Bounding an observable with 2-RDM conditions: 6 electrons in 7 orbitals of the molecule C=B[SiH3] with its B–Si bond stretched to 3.35 Å

The molecule CH₅BSi (SMILES C=B[SiH3]), with its B–Si bond stretched from 1.93 to 3.35 Å. Its heavy atoms lie in the xy plane. Bond lengths in Å: C–B 1.38; Si–H8 1.47. We keep 6 electrons in 7 atom-centred combinations of RHF/cc-pVDZ orbitals, and freeze the other 24. They are 1 = sp(Si→H8), 2 = s(H8), 3 = sp(B→Si), 4 = sp(Si→B), 5 = pz(C), 6 = pz(B), 7 = p(B).

H = Σ h_pq E_pq + ½ Σ (pq|rs)(E_pq E_rs − δ_qr E_ps), where E_pq = a_p†a_q + b_p†b_q, and a and b annihilate up and down electrons. Our bounds are for this finite model, defined by these rounded integrals, with h_pq = h_qp, (pq|rs) = (qp|rs) = (rs|pq) and all others zero. Repulsion integrals under 2 were replaced by their mean field. All energies are in millihartree.
h11 = −1440, h22 = −1536, h33 = −1634, h44 = −1455, h55 = −1260, h66 = −1425, h77 = −1410, h12 = −312, h13 = 8, h14 = −116, h15 = 4, h16 = −7, h17 = −7, h23 = −5, h24 = 24, h25 = −3, h26 = 3, h27 = 6, h34 = −56, h35 = −1, h36 = −6, h37 = −3, h45 = 1, h56 = −117
(11|11) = 471, (11|22) = 394, (11|33) = 183, (11|44) = 356, (11|55) = 108, (11|66) = 148, (11|77) = 148, (22|22) = 775, (22|33) = 150, (22|44) = 265, (22|55) = 96, (22|66) = 126, (22|77) = 125, (33|33) = 529, (33|44) = 238, (33|55) = 248, (33|66) = 435, (33|77) = 439, (44|44) = 405, (44|55) = 130, (44|66) = 187, (44|77) = 188, (55|55) = 600, (55|66) = 311, (55|77) = 308, (66|66) = 488, (66|77) = 436, (77|77) = 485
(12|12) = 15, (13|13) = 2, (14|14) = 38, (24|24) = 5, (34|34) = 7, (35|35) = 3, (36|36) = 57, (37|37) = 62, (56|56) = 7, (57|57) = 2, (67|67) = 25
(11|12) = 26, (11|13) = 2, (11|14) = 16, (11|16) = −3, (11|24) = −6, (11|34) = −13, (11|36) = 2, (11|56) = −3, (22|12) = 24, (22|13) = 4, (22|14) = 3, (22|16) = −2, (22|23) = −7, (22|24) = −22, (22|34) = −11, (22|36) = 4, (22|37) = 2, (22|56) = −2, (33|12) = −4, (33|13) = −4, (33|14) = 11, (33|24) = 5, (33|26) = 2, (33|34) = −2, (33|56) = −17, (44|12) = −2, (44|13) = −2, (44|14) = 21, (44|24) = 6, (44|34) = 2, (44|56) = −5, (55|12) = −2, (55|13) = −2, (55|14) = 5, (55|24) = 2, (55|26) = 2, (55|34) = −3, (55|56) = −12, (66|12) = −3, (66|13) = −3, (66|14) = 8, (66|16) = −2, (66|24) = 4, (66|26) = 3, (66|34) = −5, (66|56) = −7, (77|12) = −3, (77|13) = −3, (77|14) = 8, (77|16) = −2, (77|24) = 4, (77|26) = 2, (77|27) = 2, (77|34) = −5, (77|56) = −9
(12|24) = −4, (12|34) = −2, (13|14) = −5, (14|24) = −2, (14|34) = 3, (14|36) = 4, (14|37) = 2, (35|36) = −10

We want two-sided bounds on A = n5, the number of electrons in pz(C), in the lowest singlet. Which conditions matter for it? The variational 2-RDM (two-electron reduced density matrix) lower bound, or bootstrap, is a semidefinite program. Its unknowns are the one- and two-body moments (expectation values), and it minimizes ⟨H⟩ under conditions that the true state meets. The moments that it finds, the minimizer, need not be those of any state. They can be taken real, and averaged over spin rotations. We start with the sum rules ⟨N⟩ = 6, ⟨E_pq N⟩ = 6⟨E_pq⟩ and ⟨S²⟩ = 0, and with ⟨O†O⟩ ≥ 0 for every O that removes two electrons (the P condition), adds two (Q) or moves one (G). To bound A, we minimize ⟨A⟩ or ⟨−A⟩ instead, with the ceiling ⟨H⟩ ≤ −6214.14, which is just above the energy of the trial state. At each step we try further conditions, going on to larger ones, up to a limit, if none gains much. We shortlist them by their results, and from that list keep the cheapest that narrows the range at least three quarters as much as the best. Tables also give the gain in the energy bound.

For orbital 1, say, α1 = a1†a1, β1 = b1†b1, α1′ = 1 − α1, n1 = E11, m1 = 2 − n1, q1 = n1 − 1, S1 is its spin, and s1 and d1 project on single and double occupation. A configuration lists the number of electrons in each orbital. We compare with a trial state, here the lowest singlet eigenvector, at −6214.145. Its main configurations, with their weights rounded down, are 1111110 28.9%, 0211110 12.6%, 1111200 9.1%, 2011110 7.7%, 1120110 7.0%, 1111020 4.7%. Numbers are computed in floating point unless they are called proved. Proved bounds are rounded outwards. Unproved energies and gains can be off by 1 in their last digit, as we round them so that they add up. Working uses the printed numbers, an expectation value given without working uses the unrounded moments, and a 0 may be a small number rounded.

The trial state has ⟨A⟩ = 1.1147. Adding λA to H, made Hermitian, would change its energy by λ⟨A⟩ − ½χλ² to second order, with χ = 1.56 per hartree. So actual states with a small extra energy g can shift ⟨A⟩ by about √(2χg). P, Q and G bound the energy by −6220.095, which is g = 5.955 below the ceiling, and that suggests a range of ±0.1363. Diagonalizing H + λA for all λ shows that actual singlet states within that g shift it by −0.1355 and +0.1373 at most.

Step 1. The range is 0.9792 to 1.2496, a width of 0.2704. We always look at the end that is further from the trial state's value. Here that is the lower end, the minimizer of ⟨A⟩. We show a few of the moments, rounded, in units of 10⁻⁴. We mostly pick ones that differ a lot from the trial state's, or that A or a test below depends on.
moment | meaning | trial state | minimizer
d7 | p(B) doubly occupied | 17 | 67
n5 | electrons in pz(C) | 11147 | 9792
q5 | excess electrons in pz(C) | 1147 | −208
q6 | excess electrons in pz(B) | −1150 | 15
S3·S7 | spin correlation of sp(B→Si) and p(B) | 0 | 10
E73² | a pair from sp(B→Si) to p(B) | −328 | −596
E65m5 | an electron from pz(C) to pz(B), times holes in pz(C) | 3773 | 4683
Against the trial state, the minimizer changes the terms of H that move no electrons by −4.15. Among the others, it saves most on moving a pair from sp(B→Si) to p(B) (−1.67), then a pair from pz(B) to p(B) (−0.56).

In the first two steps we search separately for broken equations ⟨[H, E_pq]⟩ = 0, and may reserve a numbered test for one of them, even if other kinds of test promise more. To find the other numbered tests, we scan thousands of simple inequalities at the minimizer, and pick a few that it breaks, favouring short ones with a large estimated gain.

(1) An eigenstate's energy doesn't change to first order when pz(B) is rotated into pz(C), so ⟨[H, E56]⟩ = 0. We write out the commutator's largest terms, with the moments as plain numbers, and add the others last.
⟨[H, E56]⟩ = ⟨−275 E65m5 + 126 E65 − 163 E65n6 − 54 E35E63 − 187 E65q3 − 12 s5 − 57 E65q4 + …⟩ = −275(0.4683) + 126(0.905) − 163(0.4603) − 54(−0.5076) − 187(0.1251) − 12(0.6954) − 57(−0.1195) + 7.15 ≈ −80.15, which is impossible.

(2) The spin of sp(B→Si) can couple to p(B) only while that holds one electron, and S3·S7 is −¾ in a singlet and ¼ in a triplet. So S3·S7 ≤ ¼ s7.
⟨¼ s7 − S3·S7⟩ = ¼(2) − 10 = −9.5, which is impossible. The trial state gives 0.2.

(3) X = α5 + β5 + α6 + β6 + α7 − 1 takes integer values, so X(X − 1) ≥ 0.
⟨½X(X − 1)⟩ = ⟨1 − α5 − β5 − α6 − β6 − α7 + α5β5 + α5α6 + β5α6 + α5β6 + β5β6 + α5α7 + β5α7 + α6β6 + α6α7 + β6α7⟩ = 10000 − 4896 − 4896 − 5007 − 5007 − 68 + 1419 + 3 + 3384 + 3384 + 3 + 23 + 27 + 1591 + 2 + 2 = −36, which is impossible. The trial state gives 23.6.

Erdahl's T1 condition is ⟨O†O + OO†⟩ ≥ 0 for any sum O of products of three annihilators. The three-body terms cancel. T2 is like T1, but for products of a creator followed by two annihilators. Three sets in braces give the orbitals for each of O's three factors. Doublet or quartet limits O to that spin. We can ask that a few orbitals have a positive reduced density matrix, with only the electron numbers and spins that the other orbitals can complete. Its higher moments are new unknowns, shared with any other condition on those orbitals. The Brillouin conditions are ⟨[H, E_pq]⟩ = 0, which holds in any eigenstate.
A condition's cost is its number of Lagrange multipliers: one for an equation or inequality, and r(r + 1)/2 for each spin block with r rows, which makes 3724 for P, Q and G.
To search for good orbitals for a type of condition, we estimate the gains of many choices for the end that we look at, solve with up to three of the most promising, and list the best for that end. Other candidates may just take the orbitals of a numbered test. In all we solve with 15 conditions, and list 9.
condition | cost | energy gain | least ⟨A⟩ | greatest ⟨A⟩ | width
(1) alone | 1 | 0.000 | 1.0720 | 1.1516 | 0.0796
(2) alone | 1 | 0.038 | 0.9799 | 1.2494 | 0.2695
(3) alone | 1 | 0.025 | 0.9814 | 1.2496 | 0.2682
Brillouin conditions | 21 | 0.000 | 1.0759 | 1.1429 | 0.0670
(2) for every choice of orbitals | 42 | 0.043 | 0.9800 | 1.2494 | 0.2694
(3) for every choice of orbitals | 105 | 0.025 | 0.9814 | 1.2496 | 0.2682
density matrix of {3,5,6} | 105 | 2.758 | 1.0155 | 1.2162 | 0.2007
doublet T2 on {5,6}†{3,4}{5,6} | 136 | 1.687 | 0.9976 | 1.2303 | 0.2327
T1 on {2,4}{1,2,3}{1,3,4} | 181 | 1.359 | 0.9950 | 1.2319 | 0.2369
The Brillouin conditions close 0% of the energy gap, but 75% of the range. We keep (1) alone.

Step 2. We look at the lower end, the minimizer of ⟨A⟩.
moment | meaning | trial state | minimizer
n5 | electrons in pz(C) | 11147 | 10720
s5 | pz(C) singly occupied | 6679 | 7203
S3·S5 | spin correlation of sp(B→Si) and pz(C) | −603 | −970
E43 | an electron from sp(B→Si) to sp(Si→B) | 8311 | 7916
E73² | a pair from sp(B→Si) to p(B) | −328 | −761

(4) An eigenstate's energy doesn't change to first order when sp(Si→B) is rotated into sp(B→Si), so ⟨[H, E34]⟩ = 0.
⟨[H, E34]⟩ = ⟨176 E43 − 277 E43m3 − 153 E43n4 + 248 E43q6 + 57 E63E46 − 36 E13E41 − 173 E43q1 + …⟩ = 176(0.7916) − 277(0.3091) − 153(0.3299) + 248(−0.1079) + 57(−0.3331) − 36(−0.3632) − 173(−0.0676) + (−10.2) ≈ −27.95, which is impossible.

(5) X = α5 + β5 + α6 + α7 − 1 takes integer values, so X(X − 1) ≥ 0.
⟨½X(X − 1)⟩ = ⟨1 − α5 − β5 − α6 − α7 + α5β5 + α5α6 + β5α6 + α5α7 + β5α7 + α6α7⟩ = 10000 − 5360 − 5360 − 4338 − 131 + 1759 + 3 + 3331 + 20 + 32 + 2 = −42, which is impossible. The trial state gives 11.8.

Braces limit O to some orbitals.
We solve with 13 conditions, and list 8.
condition | cost | energy gain | least ⟨A⟩ | greatest ⟨A⟩ | width
(4) alone | 1 | 0.000 | 1.0754 | 1.1440 | 0.0686
Brillouin conditions | 21 | 0.000 | 1.0759 | 1.1429 | 0.0670
T1 on {2,3,4} | 37 | 0.034 | 1.0740 | 1.1516 | 0.0776
density matrix of {5,6,7} | 105 | 0.440 | 1.0763 | 1.1511 | 0.0748
density matrix of {3,5,6} | 105 | 2.758 | 1.0857 | 1.1432 | 0.0575
(5) for every choice of orbitals | 105 | 0.074 | 1.0740 | 1.1516 | 0.0776
T1 on {3,4}{1,3,4}{2,4,7} | 259 | 1.311 | 1.0783 | 1.1459 | 0.0676
density matrices of {3,4,7}, {3,5,6} and {4,5,6} | 315 | 3.049 | 1.0890 | 1.1398 | 0.0508
We keep the density matrix of {3,5,6}.

Step 3. We look at the lower end, the minimizer of ⟨A⟩.
moment | meaning | trial state | minimizer
d7 | p(B) doubly occupied | 17 | 95
n5 | electrons in pz(C) | 11147 | 10857
S3·S5 | spin correlation of sp(B→Si) and pz(C) | −603 | −845
S4·S6 | spin correlation of sp(Si→B) and pz(B) | −592 | −836
E73² | a pair from sp(B→Si) to p(B) | −328 | −554

(6) W = S5·S7 − 2 S3·S7 vanishes unless p(B) has an unpaired electron. If only orbital 5 has one too, W ≥ −¾, and if only 3 has, W ≥ −½. If both have, W is −¼ in the quartet and ¼ ± ½√7 in the doublets. So, rounding down, W ≥ −(9/8) s7.
⟨(9/8) s7 + S5·S7 − 2 S3·S7⟩ = (9/8)(16) + (−44) − 2(28) = −82, which is impossible. The trial state gives 0.5.

(7) The spin of pz(C) can couple to p(B) only while that holds one electron. So S5·S7 ≥ −¾ s7.
⟨¾ s7 + S5·S7⟩ = ¾(16) + (−44) = −32, which is impossible. The trial state gives 0.2.

T2′ extends T2 by letting each of its two squares add its own single annihilators, on any of the same orbitals, to O. A triangle inequality says that the probabilities of an occupation pattern on three spin orbitals and of its opposite have a nonnegative sum.
We solve with 24 conditions, and list 10. From a long list like this one we also drop some at random, but never the best of all for that end.
condition | cost | energy gain | least ⟨A⟩ | greatest ⟨A⟩ | width
(7) alone | 1 | 0.026 | 1.0865 | 1.1432 | 0.0567
Brillouin conditions | 21 | 0.025 | 1.0895 | 1.1370 | 0.0475
(7) for every choice of orbitals | 42 | 0.028 | 1.0866 | 1.1432 | 0.0566
density matrix of {3,5,7} | 105 | 0.123 | 1.0878 | 1.1427 | 0.0549
(6) for every choice of orbitals | 210 | 0.047 | 1.0869 | 1.1432 | 0.0563
T1 on {1,2,3,4} | 220 | 1.237 | 1.0913 | 1.1344 | 0.0431
density matrices of {1,5,7}, {3,4,7}, {3,5,7} and {3,6,7} | 420 | 0.251 | 1.0897 | 1.1425 | 0.0528
all triangle inequalities | 728 | 0.070 | 1.0870 | 1.1414 | 0.0544
T1 on {1,2,3,4,7} | 875 | 1.544 | 1.0946 | 1.1334 | 0.0388
T2′ on {1,2,3,4}†{1}{2,3,4,6} | 1039 | 0.905 | 1.0906 | 1.1377 | 0.0471
We keep T1 on {1,2,3,4}.

Step 4. We look at the lower end, the minimizer of ⟨A⟩.
moment | meaning | trial state | minimizer
d7 | p(B) doubly occupied | 17 | 72
n5 | electrons in pz(C) | 11147 | 10913
q3 | excess electrons in sp(B→Si) | 1245 | 842
q4 | excess electrons in sp(Si→B) | −1323 | −924
E73² | a pair from sp(B→Si) to p(B) | −328 | −492

(8) The spin of p(B) can't pair fully with sp(Si→B) and pz(C) at once. They have spin j ≤ 1, and its product with a spin ½ is at least −(j + 1)/2. So S7·(S4 + S5) ≥ −s7.
⟨s7 + S4·S7 + S5·S7⟩ = 10 + 1 + (−28) = −17, which is impossible. The trial state gives 0.3.

(9) This tests the amplitude for moving an electron from sp(Si→H8) to pz(C) with the T2 operators u = b7†a5a7 and v = b7†a1a7, writing (u,v) for ⟨u†v + vu†⟩.
(u,u) = ⟨α5α7β7′ + α5′α7′β7⟩ = ⟨β7 + α5α7 − α5β7 − α7β7⟩ = 77 + 5 − 23 − 72 = −13, which is already impossible
(v,v) = ⟨α1α7β7′ + α1′α7′β7⟩ = ⟨β7 + α1α7 − α1β7 − α7β7⟩ = 77 + 41 − 40 − 72 = 6
(u,v) = ⟨a5†a1α7 − a5†a1β7⟩ = 7 − 3 = 4
For O = 8u − v, (O,O) = 64(−13) + 6 − 16(4) = −890, which is impossible. The trial state gives 10.2.

The stability condition is ⟨[O†, [H, O]]⟩ ≥ 0 for every combination O of the E_pq, which keeps N and S and so can't lower the energy.
We solve with 31 conditions, and list 10.
condition | cost | energy gain | least ⟨A⟩ | greatest ⟨A⟩ | width
(8) alone | 1 | 0.019 | 1.0918 | 1.1344 | 0.0426
(9) alone | 1 | 0.017 | 1.0918 | 1.1344 | 0.0426
(9) with any coefficients | 3 | 0.020 | 1.0919 | 1.1344 | 0.0425
Brillouin conditions | 21 | 0.070 | 1.0951 | 1.1297 | 0.0346
density matrix of {4,5,7} | 105 | 0.038 | 1.0921 | 1.1344 | 0.0423
T2 on {3,5,7} | 423 | 0.036 | 1.0922 | 1.1344 | 0.0422
stability condition | 1225 | 0.000 | 1.0913 | 1.1344 | 0.0431
density matrices of {1,3,4,7} and {2,3,4,7} | 1804 | 0.477 | 1.0966 | 1.1323 | 0.0357
T1 on {1,2,3,4,5,7} | 2695 | 0.644 | 1.0967 | 1.1311 | 0.0344
quartet T2 on {1,2,3,4,5,6} | 4095 | 0.887 | 1.0985 | 1.1280 | 0.0295
We keep quartet T2 on {1,2,3,4,5,6}.

Step 5. We look at the lower end, the minimizer of ⟨A⟩. The unit is now 10⁻⁵.
moment | meaning | trial state | minimizer
d7 | p(B) doubly occupied | 169 | 429
n5 | electrons in pz(C) | 111475 | 109849
q3 | excess electrons in sp(B→Si) | 12451 | 8865
q4 | excess electrons in sp(Si→B) | −13229 | −9762
E73² | a pair from sp(B→Si) to p(B) | −3276 | −4226

(10) This tests the amplitude for moving two electrons from sp(Si→H8) and sp(B→Si) to sp(Si→B) and p(B) with the T2 operators u = b7†a4a7 and v = b7†a1a3.
(u,u) = ⟨α4α7β7′ + α4′α7′β7⟩ = ⟨β7 + α4α7 − α4β7 − α7β7⟩ = 446 + 160 − 173 − 429 = 4
(v,v) = ⟨α1α3β7′ + α1′α3′β7⟩ = ⟨β7 + α1α3 − α1β7 − α3β7⟩ = 446 + 24615 − 242 − 79 = 24740
(u,v) = ⟨a4†a7†a3a1⟩ = −896
For O = 20u + v, (O,O) = 400(4) + 24740 + 40(−896) = −9500, which is impossible. The trial state gives 22341.

We solve with 31 conditions, and list 10.
condition | cost | energy gain | least ⟨A⟩ | greatest ⟨A⟩ | width
(10) alone | 1 | 0.000 | 1.0985 | 1.1280 | 0.0295
Brillouin conditions | 21 | 0.034 | 1.1015 | 1.1246 | 0.0231
T2′ on {1,3,7} | 606 | 0.004 | 1.0986 | 1.1280 | 0.0294
all triangle inequalities | 728 | 0.000 | 1.0985 | 1.1280 | 0.0295
density matrix of {3,5,6,7} | 902 | 0.421 | 1.1025 | 1.1255 | 0.0230
density matrix of {1,3,4,7} | 902 | 0.248 | 1.1013 | 1.1270 | 0.0257
T2 on {3,7}†{2,7}{1,3,4,6,7} | 912 | 0.053 | 1.0990 | 1.1276 | 0.0286
density matrices of {1,3,4,7} and {3,5,6,7} | 1804 | 0.487 | 1.1034 | 1.1252 | 0.0218
T1 on {1,2,3,4,6,7} | 2695 | 0.377 | 1.1019 | 1.1257 | 0.0238
all of T1 | 6958 | 0.521 | 1.1034 | 1.1246 | 0.0212
We keep the Brillouin conditions.

Step 6. We look at the lower end, the minimizer of ⟨A⟩. The unit is now 10⁻⁴.
moment | meaning | trial state | minimizer
n5 | electrons in pz(C) | 11147 | 11015
s3 | sp(B→Si) singly occupied | 7411 | 7513
S3·S5 | spin correlation of sp(B→Si) and pz(C) | −603 | −778
S4·S6 | spin correlation of sp(Si→B) and pz(B) | −592 | −761
E73² | a pair from sp(B→Si) to p(B) | −328 | −442

(11) This tests the amplitude for moving two electrons from sp(B→Si) and sp(Si→B) to p(B) with the T1 operators u = a3b3a4, v = a2a3b3 and w = a3a7b7.
(u,u) = ⟨α3β3α4 + α3′β3′α4′⟩ = ⟨1 − α3 − β3 − α4 + α3β3 + α3α4 + β3α4⟩ = 24
(v,v) = ⟨α2α3β3 + α2′α3′β3′⟩ = ⟨1 − α2 − α3 − β3 + α2α3 + α2β3 + α3β3⟩ = 1241
(w,w) = ⟨α3α7β7 + α3′α7′β7′⟩ = ⟨1 − α3 − α7 − β7 + α3α7 + α3β7 + α7β7⟩ = 4376
(u,v) = ⟨−a4†a2 + a4†a2α3 + a4†a2β3⟩ = 82
(u,w) = ⟨−a7†b7†b3a4⟩ = 310
(v,w) = ⟨−a7†b7†b3a2⟩ = −47
For O = 14u − v − w, (O,O) = 196(24) + 1241 + 4376 − 28(82) − 28(310) + 2(−47) = −749, which is impossible. The trial state gives 2001.

We solve with 23 conditions, and list 10.
condition | cost | energy gain | least ⟨A⟩ | greatest ⟨A⟩ | width
(11) alone | 1 | 0.003 | 1.1016 | 1.1246 | 0.0230
T1 on {2,3,4,7} | 220 | 0.045 | 1.1022 | 1.1246 | 0.0224
quartet T2 on {2,3,7}†{1,2,4}{2,3,4,6,7} | 666 | 0.053 | 1.1019 | 1.1242 | 0.0223
density matrix of {3,5,6,7} | 902 | 0.413 | 1.1051 | 1.1229 | 0.0178
quartet T2 on {2,3,7}†{1,2,4,6}{2,3,4,6,7} | 903 | 0.053 | 1.1019 | 1.1242 | 0.0223
stability condition | 1225 | 0.000 | 1.1015 | 1.1246 | 0.0231
density matrices of {1,3,4,7} and {3,5,6,7} | 1804 | 0.474 | 1.1059 | 1.1226 | 0.0167
T1 on {1,2,3,4,6,7} | 2695 | 0.347 | 1.1042 | 1.1229 | 0.0187
all of T1 | 6958 | 0.490 | 1.1055 | 1.1221 | 0.0166
T2′ on {1,3,4,5,6,7}†{4,7}{2,4,5,6,7} | 7008 | 0.231 | 1.1036 | 1.1239 | 0.0203
We keep the density matrix of {3,5,6,7}.

For comparison, we add whole conditions to P, Q and G in place of ours.
condition | cost | energy gap | width | width with the Brillouin conditions too
all of T1 | 6958 | 1.390 | 0.1324 | 0.0304
all of T2′ | 74781 | 0.091 | 0.0345 | 0.0068

For the conditions that we kept, the Lagrange multipliers write A and −A as constants plus terms with nonnegative expectation values (sum-of-squares certificates, too long to print). Rounding them and the trial state, checking in exact arithmetic and rounding the result outwards proves 1.1051 ≤ ⟨A⟩ ≤ 1.1229.